A particle in an octomino

· A · ·
B C D ·
E F G H

A to H are unit squares. Bound the lowest eigenvalue λ of the continuum −∇² in the lettered region, with ψ = 0 on its walls. How is the kinetic energy shared between the directions?

Bounds, including the ranges in percent, are rounded outwards (lower ones down, upper ones up). Gaps and those ranges come from the printed bounds.

Enlarging the region lowers λ, so the enclosing 4×3 box gives λ ≥ π²(1/16 + 1/9) ≥ 1.713. Rounding it into a disc of the same area 8 also lowers it (Faber–Krahn), so λ ≥ 2.4048²π/8 ≥ 2.271. Along a wall-to-wall chord of length ℓ, the kinetic energy is at least π²/ℓ² per unit probability. Summed over the axis-parallel chords through a point, 1/ℓ² is 1/16 + 1/9 = 25/144 in F; 1/9 + 1/9 = 2/9 in C; 1/16 + 1/4 = 5/16 in E and G; 1/9 + 1/4 = 13/36 in B and D; 1/16 + 1 = 17/16 in H; 1/9 + 1 = 10/9 in A. So λ ≥ 25π²/144 ≥ 1.713.

The inscribed 3×2 rectangle BCDEFG gives λ ≤ 13π²/36 ≤ 3.565. A better trial state mixes the normalized ground states of three rectangles, each extended by zero: u₁ on BCDEFG (3×2, level 3.565), u₂ on EFGH (4×1, level 10.49) and u₃ on ACF (1×3, level 10.97). Where they overlap, (∫uᵢuⱼ, ∫∇uᵢ·∇uⱼ) is (0.534, 1.65) for u₁u₂; (0.580, 1.28) for u₁u₃; (0.207, 0.356) for u₂u₃. These are rounded to the safe side, and ψ = 20u₁ + u₂ + 2u₃ has ∫ψ² ≥ 473.588 and ∫|∇ψ|² ≤ 1650.194, so λ ≤ 3.485.

Hersch's method gives each shared edge its own number p, and adds p∫ψ² over that edge to the energy on one side and −p∫ψ² on the other, which changes nothing in total. Each square then separates into intervals with these Robin coefficients at their ends (∞ at walls), and λ is at least the lowest square's level. The table gives each interval's two coefficients and its ground state, with rounded constants and coordinates measured within the square, and adds up the exact levels, each rounded down.

square | x ends: ground state | y ends: ground state | level ≥
A | (∞, ∞): sin(πx) | (−2.63, ∞): sinh(2.60(1−y)) | 9.86 − 6.77 = 3.09
B | (∞, −0.94): sin(0.422x) | (0.23, ∞): sin(1.70(1−y)) | 0.17 + 2.90 = 3.07
C | (0.94, 0.77): cos(1.22x − 0.66) | (0.17, 2.63): sin(1.26(1−y) + 0.45) | 1.48 + 1.58 = 3.06
D | (−0.77, ∞): sin(0.812(1−x)) | (−0.02, ∞): sin(1.56(1−y)) | 0.65 + 2.42 = 3.07
E | (∞, −0.6): sin(1.05x) | (∞, −0.23): sin(1.41y) | 1.10 + 1.98 = 3.08
F | (0.6, 0.45): cos(0.980x − 0.55) | (∞, −0.17): sin(1.45y) | 0.96 + 2.11 = 3.07
G | (−0.45, 2.63): sin(0.753(1−x) + 0.28) | (∞, 0.02): sin(1.58y) | 0.56 + 2.50 = 3.06
H | (−2.63, ∞): sinh(2.60(1−x)) | (∞, ∞): sin(πy) | −6.77 + 9.86 = 3.09

Hence λ ≥ 3.06, set by C and G. Subdividing tightens this. Each row below uses the optimal p on its grid for the lower bound, and Rayleigh–Ritz with piecewise biquadratic functions for the upper one. Graded parts grow as 1:3:5:… from both ends.

parts per side | numbers p | functions | lower | upper | gap/upper | time
1 | 9 | 19 | 3.07 | 3.28 | 6.4% | 4 ms
2 equal | 50 | 101 | 3.12 | 3.25 | 4.0% | 9 ms
4 equal | 228 | 457 | 3.172 | 3.231 | 1.8% | 20 ms
8 equal | 968 | 1937 | 3.200 | 3.227 | 0.84% | 70 ms
8 graded | 968 | 1937 | 3.212 | 3.225 | 0.40% | 60 ms
16 graded | 3984 | 7969 | 3.2202 | 3.2238 | 0.11% | 0.4 s

The certificate's 3.06 closes 83% of the gap between Faber–Krahn's 2.271 and the upper bound 3.2238.

Let T be the ground state's kinetic energy along the x axis. Multiplying that term by t is the same as dividing lengths along the axis by √t, and the new level is at most 3.2238 + (t − 1)T.

t | lower | upper | hence
0.25 | 2.1297 | 2.1356 | T ≤ 1.46
0.64 | 2.7742 | 2.7802 | T ≤ 1.25
0.81 | 2.9916 | 2.9975 | T ≤ 1.23
1.21 | 3.4554 | 3.4615 | T ≥ 1.10
1.44 | 3.7055 | 3.7118 | T ≥ 1.09
4 | 6.2052 | 6.2146 | T ≥ 0.993

With 3.2202 ≤ λ ≤ 3.2238, T is 34% to 39% of λ along x (the best trial state has 35.9%).